Weighted cluster bounds for the pair-hopping model on the anisotropic triangular lattice at n = 1

Spin-½ electrons move on an infinite two-dimensional lattice. The bond vectors, in the lattice basis, are of two types:
  α (sides): (1,0), (0,1), with t = 1, W = −1
  β (one diagonal): (1,1), with t = 0.3, W = −0.09
Each site has six bonds.

  H = Σ_bonds [−t T_ij − W P_ij] + Σ_sites U d_i,

with T_ij = Σ_σ (c†_iσ c_jσ + h.c.), n_i = n_i↑ + n_i↓, d_i = n_i↑ n_i↓ and P_ij = c†_i↑ c†_i↓ c_j↓ c_j↑ + h.c. Here U = 4. There is n = 1 electron per site, and e is the ground-state energy per site. How well do clusters of 2 to 8 sites bound e from below?

Bounds are rounded outwards (lower ones down, upper ones up), and levels are rounded down unless marked “about”. Unless stated otherwise, gaps and percentages come from the printed numbers.

Single bonds. Sharing each site's terms equally among its bonds writes H as a sum of two-site operators h.
  α, 2 per cell: h = −T_12 + P_12 + (2/3)(d_1 + d_2). Its covalent and even ionic singlets form [[0, −2], [−2, 5/3]]. With N = 0 to 4 electrons the lowest levels are 0, −1, −4/3, −1/3 and 4/3.
  β, 1 per cell: h = −0.3 T_12 + 0.09 P_12 + (2/3)(d_1 + d_2). Its covalent and even ionic singlets form [[0, −0.6], [−0.6, 227/300]]. The levels are 0, −0.3, −0.3310, 11/30 and 4/3.
The minima add, so e ≥ 2 × (−1.3334) − 0.331 = −2.9978.

Upper bounds come from trial states. Uncorrelated sites, filled at random so as to minimize just the on-site terms, have energy 0. A Hartree–Fock state in a doubled cell (local spins up to 0.38, hardly any net spin) gives e ≤ −0.6961. Separate strips holding 5/6 of the bonds, in matrix-product states of bond dimension 120, give e ≤ −0.6880. A gap is the distance from a lower bound to −0.6961, relative to the energy 0.6961 gained over the uncorrelated sites.

Anderson's clusters. Averaging a ground state over the lattice's symmetries keeps its energy and gives equivalent terms equal means. So if a cluster operator h has the same total coefficient, for each type of term, as one cell of H − μ Σ n_i, then e − μ = ⟨h⟩, which is at least the lowest level λ of h over all sectors of particle number and Sᶻ. Each bound has its own best μ, and a cluster's means refer to a mixture of the lowest states of h with the right density. The table gives the lower bound on e when each total is shared equally, and when the shares are optimized. Sites are named by position, so 10 is the site at (1,0).
row | sites | shape | bonds | largest sector | equal weights | optimized | gap | seconds
(a) | 00 01 11 | triangle | 2α 1β | 9 | −1.7678 | −1.7069 | 145% | <0.1
(b) | 00 01 10 11 | two triangles | 4α 1β | 36 | −1.2940 | −1.2635 | 82% | <0.1
(c) | 00 01 02 11 12 | three triangles | 5α 2β | 100 | −1.3343 | −1.2027 | 73% | 0.2
(d) | 00 01 02 10 11 12 | four triangles | 7α 2β | 400 | −1.2251 | −1.1551 | 66% | 0.5
(e) | 00 01 10 11 12 21 | four triangles | 6α 3β | 400 | −1.3312 | −1.1554 | 66% | 0.5
(f) | 00 01 10 11 12 21 22 | six triangles | 8α 4β | 1225 | −1.1675 | −1.0752 | 54% | 1
(g) | 00 01 02 10 11 12 21 22 | seven triangles | 10α 4β | 4900 | −1.1278 | −1.0351 | 49% | 10
With equal weights (c) and (e) each lose to some smaller cluster. Optimized, (f) with 7 sites beats every equal-weight row.

Number the sites as listed, from 1. Row (a) has bonds α 12 23, β 13. Its optimized weights, at μ = 3.26, round to
  h = −2(T_12 + T_23)/2 − 0.3 T_13 + 2(P_12 + P_23)/2 + 0.09 P_13 + 0.77(d_1 + d_3)/2 + 3.23 d_2 − 1.02(n_1 + n_3)/2 − 2.24 n_2.
With 0, 1, 2, … electrons the lowest levels are about 0.00, −3.11, −4.87, −4.967, −4.958, −4.38, −2.52. The proved minimum gives e ≥ −4.9669 + 3.26 = −1.7069.

Row (c) has bonds α 12 23 24 35 45, β 14 25. Its optimized weights, at μ = 2.4, round to
  h = −0.12 T_12 − 0.5 T_23 − 0.51 T_24 − 0.41 T_35 − 0.46 T_45 − 0.06 T_14 − 0.24 T_25 + 0.08 P_12 + 0.51 P_23 + 0.56 P_24 + 0.41 P_35 + 0.44 P_45 + 0.06 P_14 + 0.03 P_25 + 0.04 d_1 + 1.44 d_2 + 0.75 d_3 + 0.85 d_4 + 0.92 d_5 − 0.88 n_2 − 0.43 n_3 − 0.52 n_4 − 0.57 n_5.
The levels are about 0.00, −1.72, −3.09, −3.42, −3.605, −3.608, −3.605, −3.43, −3.01, −2.04, −0.80. The proved minimum gives e ≥ −3.6078 + 2.4 = −1.2078. A separate certificate, not shown, has less rounded coefficients, and its own minimum over all particle numbers gives −1.2027.

Row (d) has bonds α 12 14 23 25 36 45 56, β 15 26. Its optimized weights, at μ = 2.56, round to
  h = −0.55(T_12 + T_56)/2 − 0.36(T_14 + T_36)/2 − 0.55(T_23 + T_45)/2 − 0.54 T_25 − 0.3(T_15 + T_26)/2 + 0.54(P_12 + P_56)/2 + 0.19(P_14 + P_36)/2 + 0.58(P_23 + P_45)/2 + 0.69 P_25 + 0.09(P_15 + P_26)/2 + 0.9(d_1 + d_6)/2 + 2.34(d_2 + d_5)/2 + 0.76(d_3 + d_4)/2 − 0.46(n_1 + n_6)/2 − 1.45(n_2 + n_5)/2 − 0.65(n_3 + n_4)/2.
The levels are about 0.00, −1.50, −2.62, −3.10, −3.49, −3.64, −3.715, −3.714, −3.61, −3.32, −2.92, −2.21, −1.12. The proved minimum gives e ≥ −3.7152 + 2.56 = −1.1552. A separate certificate with less rounded coefficients gives −1.1551.

Row (f) has bonds α 12 13 24 34 45 46 57 67, β 14 25 36 47. In its certificate, at μ = 2.33, h is the sum over rows of the coefficient times the average of the operators.
operators | equal share | mean at equal shares (uncertified) | optimized coefficient, rounded
T_ij on α bonds, total −2:
  T_12, T_13, T_57, T_67 | 1/2 | 0.96 | −0.56
  T_24, T_34, T_45, T_46 | 1/2 | 0.77 | −1.44
T_ij on β bonds, total −0.3:
  T_14, T_47 | 1/2 | 0.05 | −0.24
  T_25, T_36 | 1/2 | 0.76 | −0.06
d_i, total 4:
  d_1, d_7 | 2/7 | 0.16 | 0.51
  d_2, d_3, d_5, d_6 | 4/7 | 0.13 | 1.38
  d_4 | 1/7 | 0.16 | 2.11
P_ij on α bonds, total 2:
  P_12, P_13, P_57, P_67 | 1/2 | 0.08 | 0.5
  P_24, P_34, P_45, P_46 | 1/2 | 0.04 | 1.5
P_ij on β bonds, total 0.09:
  P_14, P_47 | 1/2 | −0.04 | 0.09
  P_25, P_36 | 1/2 | 0.03 | 0
n_i, total −2.33:
  n_1, n_7 | 2/7 | 1.05 | −0.33
  n_2, n_3, n_5, n_6 | 4/7 | 0.98 | −0.83
  n_4 | 1/7 | 0.98 | −1.17
The levels are about 0.00, −1.60, −2.50, −2.83, −3.12, −3.28, −3.397, −3.406, −3.400, −3.33, −3.21, −2.95, −2.65, −2.02, −0.66. The proved minimum gives e ≥ −3.4056 + 2.33 = −1.0756. A separate certificate with less rounded coefficients gives −1.0752. Equal weights let ⟨T_25⟩ exceed ⟨T_14⟩ by 0.71, and the optimum brings both to about 0.27.

Reweighting (f) gains 0.0923, or 20% of its gap at equal weights. By the unrounded bounds of separate runs, reweighting only T_ij gives 41% of that gain, only P_ij gives 24%, only n_i gives 4% and only d_i gives 2%. Reweighting all but T_ij gives 40%, all but P_ij gives 92%, all but n_i gives 47% and all but d_i gives 47%.

The gap 0.3791 of (f) splits among the terms of H by the difference of their uncertified means:
term | coefficient per site | mean in the bound | in the best trial state | part of the gap
T_ij on α bonds | −2 | 0.8221 | 0.6114 | 0.421
T_ij on β bonds | −0.3 | 0.2667 | 0.0000 | 0.080
d_i | 4 | 0.1380 | 0.1084 | −0.118
P_ij on α bonds | 2 | 0.0488 | 0.0467 | −0.004
P_ij on β bonds | 0.09 | −0.0054 | −0.0042 | 0.0001

Result: −1.0351 ≤ e ≤ −0.6961, a gap of 49%. The lower bound comes from row (g), by a separate certificate that is not shown.